Density-matrix bounds for singlet TeS as its bond stretches, (12e, 8o)

The bond length is set to r = 1.9, 2.25, 2.7, 3.3, 3.8, 4.5 and 5.6 Å. At each point H is the Coulomb Hamiltonian of 12 electrons in the 8 natural orbitals of a ¹A₂ CASSCF/def2-SVP (core potential on Te) solution, with 14 inner orbitals (7 a₁, 1 a₂, 3 b₁, 3 b₂) kept full. This finite model is defined by its integrals in double precision, and its lower bounds say nothing about the continuum.

Orbitals at 2.25 Å (C2v labels; main atomic weights):
1 (a₁): mainly s (σ); S 3s 67%, Te 5s 30%
2 (a₁): mainly s (σ); Te 5s 61%, S 3s 26%
3 (a₁): σ; S 3p 54%, Te 5p 43%
4 (b₁), 5 (b₂): π; S 3p 54%, Te 5p 45%
6 (b₁), 7 (b₂): π*; Te 5p 54%, S 3p 46%
8 (a₁): σ*; Te 5p 48%, S 3p 37%

E(r) is H's lowest singlet eigenvalue, in millihartree (mEh) from −664.350 hartree. The correlation energy will mean its depth below Φ, the closed-shell determinant of these orbitals with most weight in that state (or the lowest, where none has any). How do the lower bounds hold up along this path, and what do they prove about its shape?

Energy bounds are rounded outwards (lower ones down, upper ones up). The gaps and percentages that follow come from the printed numbers, and are rounded up where marked ≤.

⟨H⟩ is linear in the one- and two-electron density matrices (the moments), so its minimum under conditions that every state obeys is a lower bound, here certified in interval arithmetic. The minimizing moments are called the optimum. With annihilators a, occupations n = a†a and their total N, ⟨B†B⟩ ≥ 0 for any linear combination B of monomials aa (D), a†a† (Q) or a†a (G). For aaa (T1) or a†aa (T2), the three-electron terms cancel in ⟨B†B + BB†⟩ ≥ 0. The moments are spin-invariant, and obey the sum rules ⟨X(N − 12)⟩ = ⟨XS_z⟩ = 0 for X = 1 or a†a.

Full CI gives the trial state Ψ (¹A₂), which is numerically exact, so the gaps below are the lower bounds' own slack.
r | natural occupations | weight of Φ | correlation energy | E ≤
1.9 Å | 2.00 2.00 1.98 1.97 1.97 1.03 1.03 0.02 | < 0.01 | 48.3 | 29.952
2.25 Å | 2.00 2.00 1.96 1.92 1.92 1.07 1.07 0.05 | < 0.01 | 73.1 | −73.336
2.7 Å | 2.00 2.00 1.89 1.81 1.81 1.19 1.19 0.12 | < 0.01 | 115 | −55.33
3.3 Å | 2.00 2.00 1.95 1.95 1.58 1.05 1.05 0.42 | < 0.01 | 179 | −18.889
3.8 Å | 2.00 2.00 2.00 2.00 1.31 1.00 1.00 0.69 | < 0.01 | 157 | −9.568
4.5 Å | 2.00 2.00 2.00 2.00 1.12 1.00 1.00 0.88 | < 0.01 | 149 | −6.489
5.6 Å | 2.00 2.00 2.00 2.00 1.02 1.00 1.00 0.98 | < 0.01 | 147 | −5.863
At every point, Φ is a poor reference. It may lie well above the Hartree–Fock determinant, which would make the relative gaps there look smaller.

Lower bounds, with each gap as a share of the correlation energy:
r | DQ | DQG | DQG+T1 | DQG+T1+T2
1.9 Å | −45.7 (157%) | 27.72 (4.6%) | 27.87 (4.3%) | 29.807 (0.30%)
2.25 Å | −220.0 (201%) | −77.59 (5.8%) | −77.37 (5.5%) | −73.904 (0.78%)
2.7 Å | −314 (225%) | −63.21 (6.9%) | −62.66 (6.4%) | −57.40 (1.8%)
3.3 Å | −392 (208%) | −25.86 (3.9%) | −25.00 (3.4%) | −20.425 (0.86%)
3.8 Å | −438 (273%) | −12.05 (1.6%) | −11.75 (1.4%) | −10.057 (0.31%)
4.5 Å | −481 (318%) | −6.895 (0.27%) | −6.789 (0.20%) | −6.538 (0.033%)
5.6 Å | −526 (354%) | −5.878 (0.010%) | −5.870 (0.0048%) | −5.864 (≤ 0.00069%)
mean seconds | 0.06 | 0.1 | 0.3 | 1.9

Next is the DQG optimum, uncertified. An eigenvalue is the least value of a condition's mean square over B with coefficients of norm 1 (– if above −10⁻⁵). At 1.9 Å, 2.25 Å, 2.7 Å, 3.3 Å, 3.8 Å and 5.6 Å another singlet is so close that the optimum may resemble a mixture of states.
r | DQG gap | largest difference from Ψ's occupations | T1 eigenvalue | T2 eigenvalue | gap closed by T1
1.9 Å | 2.232 | 0.0031 | −0.00099 | −0.0025 | 6.7%
2.25 Å | 4.254 | 0.0097 | −0.0032 | −0.0071 | 5.2%
2.7 Å | 7.88 | 0.029 | −0.013 | −0.022 | 7.0%
3.3 Å | 6.971 | 0.28 | −0.060 | −0.091 | 12%
3.8 Å | 2.482 | 0.19 | −0.036 | −0.092 | 12%
4.5 Å | 0.406 | 0.063 | −0.063 | −0.10 | 26%
5.6 Å | 0.015 | 0.0065 | −0.075 | −0.12 | 53%

At 2.25 Å, Ψ has the leading weights |22222110⟩ 0.905, |22211220⟩ 0.061, |22112211⟩ 0.010 (digits are occupations of that point's natural orbitals, in order). The DQG optimum violates T2, for example on orbitals 3 [σ], 4, 5 [π] and 8 [σ*]. Take B₁ = a†₄↓a₄↑a₃↑, B₂ = a†₅↓a₅↑a₃↑ and B₃ = a†₈↓a₈↑a₃↑ (braces are anticommutators).
rounded mean of | Ψ | DQG
{B₁†, B₁} = n₃↑n₄↑(1−n₄↓) + (1−n₃↑)(1−n₄↑)n₄↓ = n₄↓ + n₃↑n₄↑ − n₃↑n₄↓ − n₄↑n₄↓ | 0.0353 | 0.0174
{B₂†, B₂} = n₃↑n₅↑(1−n₅↓) + (1−n₃↑)(1−n₅↑)n₅↓ | 0.0353 | 0.0174
{B₃†, B₃} = n₃↑n₈↑(1−n₈↓) + (1−n₃↑)(1−n₈↑)n₈↓ | 0.0015 | 0.0001
{B₁†, B₂} = [n₃↑ + (1−n₃↑)]a†₄↑a†₅↓a₅↑a₄↓ = a†₄↑a†₅↓a₅↑a₄↓ | −0.0320 | −0.0177
{B₁†, B₃} = [n₃↑ + (1−n₃↑)]a†₄↑a†₈↓a₈↑a₄↓ = a†₄↑a†₈↓a₈↑a₄↓ | 0.0013 | 0.0026
{B₂†, B₃} = [n₃↑ + (1−n₃↑)]a†₅↑a†₈↓a₈↑a₅↓ = a†₅↑a†₈↓a₈↑a₅↓ | 0.0013 | 0.0026
For B = B₁ + B₂ − B₃, the last column gives ⟨B†B + BB†⟩ = 0.0174 + 0.0174 + 0.0001 − 2×0.0177 − 2×0.0026 − 2×0.0026 = −0.0109, against 0.0029 in Ψ. Alone, this 3×3 block gives E ≥ −77.11, closing 11% of the gap.

At 2.7 Å, where the DQG gap is largest in mEh, Ψ has the leading weights |22222110⟩ 0.769, |22211220⟩ 0.154, |22022112⟩ 0.024. The DQG optimum violates T2, for example on orbitals 3 [σ], 4, 5 [π] and 8 [σ*]. Take B₁ = a†₄↓a₄↑a₃↑, B₂ = a†₅↓a₅↑a₃↑ and B₃ = a†₈↓a₈↑a₃↑.
rounded mean of | Ψ | DQG
{B₁†, B₁} = n₃↑n₄↑(1−n₄↓) + (1−n₃↑)(1−n₄↑)n₄↓ = n₄↓ + n₃↑n₄↑ − n₃↑n₄↓ − n₄↑n₄↓ | 0.086 | 0.041
{B₂†, B₂} = n₃↑n₅↑(1−n₅↓) + (1−n₃↑)(1−n₅↑)n₅↓ | 0.086 | 0.041
{B₃†, B₃} = n₃↑n₈↑(1−n₈↓) + (1−n₃↑)(1−n₈↑)n₈↓ | 0.011 | 0.011
{B₁†, B₂} = [n₃↑ + (1−n₃↑)]a†₄↑a†₅↓a₅↑a₄↓ = a†₄↑a†₅↓a₅↑a₄↓ | −0.084 | −0.038
{B₁†, B₃} = [n₃↑ + (1−n₃↑)]a†₄↑a†₈↓a₈↑a₄↓ = a†₄↑a†₈↓a₈↑a₄↓ | 0.002 | 0.011
{B₂†, B₃} = [n₃↑ + (1−n₃↑)]a†₅↑a†₈↓a₈↑a₅↓ = a†₅↑a†₈↓a₈↑a₅↓ | 0.002 | 0.011
For B = B₁ + B₂ − B₃, the last column gives ⟨B†B + BB†⟩ = 0.041 + 0.041 + 0.011 − 2×0.038 − 2×0.011 − 2×0.011 = −0.027, against 0.007 in Ψ. Alone, this 3×3 block gives E ≥ −62.78, closing 5.5% of the gap.

That optimum also violates T1, for example on orbitals 3 [σ], 6, 7 [π*] and 8 [σ*]. Take B₁ = a₆↓a₆↑a₃↑, B₂ = a₇↓a₇↑a₃↑ and B₃ = a₈↓a₈↑a₃↑.
rounded mean of | Ψ | DQG
{B₁†, B₁} = n₃↑n₆↑n₆↓ + (1−n₃↑)(1−n₆↑)(1−n₆↓) = 1 − n₃↑ − n₆↑ − n₆↓ + n₃↑n₆↑ + n₃↑n₆↓ + n₆↑n₆↓ | 0.163 | 0.347
{B₂†, B₂} = n₃↑n₇↑n₇↓ + (1−n₃↑)(1−n₇↑)(1−n₇↓) | 0.163 | 0.347
{B₃†, B₃} = n₃↑n₈↑n₈↓ + (1−n₃↑)(1−n₈↑)(1−n₈↓) | 0.003 | 0.001
{B₁†, B₂} = [n₃↑ + (1−n₃↑)]a†₆↑a†₆↓a₇↓a₇↑ = a†₆↑a†₆↓a₇↓a₇↑ | 0.000 | −0.194
{B₁†, B₃} = [n₃↑ + (1−n₃↑)]a†₆↑a†₆↓a₈↓a₈↑ = a†₆↑a†₆↓a₈↓a₈↑ | −0.001 | −0.023
{B₂†, B₃} = [n₃↑ + (1−n₃↑)]a†₇↑a†₇↓a₈↓a₈↑ = a†₇↑a†₇↓a₈↓a₈↑ | −0.001 | −0.023
For B = B₁ + B₂ + 5B₃, the last column gives ⟨B†B + BB†⟩ = 0.347 + 0.347 + 25×0.001 − 2×0.194 − 10×0.023 − 10×0.023 = −0.129, against 0.381 in Ψ. Alone, this 3×3 block gives E ≥ −63.07, closing 1.8% of the gap.

One point's lower bound and another's upper bound enclose E(5.6 Å) − E(2.25 Å), which the trial energies put at 67.473.
conditions | at least | at most | width over that
DQG | −5.878 − (−73.336) = 67.458 | −5.863 − (−77.59) = 71.727 | 6.3%
DQG+T1 | −5.870 − (−73.336) = 67.466 | −5.863 − (−77.37) = 71.507 | 6.0%
DQG+T1+T2 | −5.864 − (−73.336) = 67.472 | −5.863 − (−73.904) = 68.041 | 0.84%
DQG proves that 2.25 Å is the lowest of these points in this orbital space, whereas DQ cannot rule out 2.7 Å, 3.3 Å, 3.8 Å, 4.5 Å or 5.6 Å.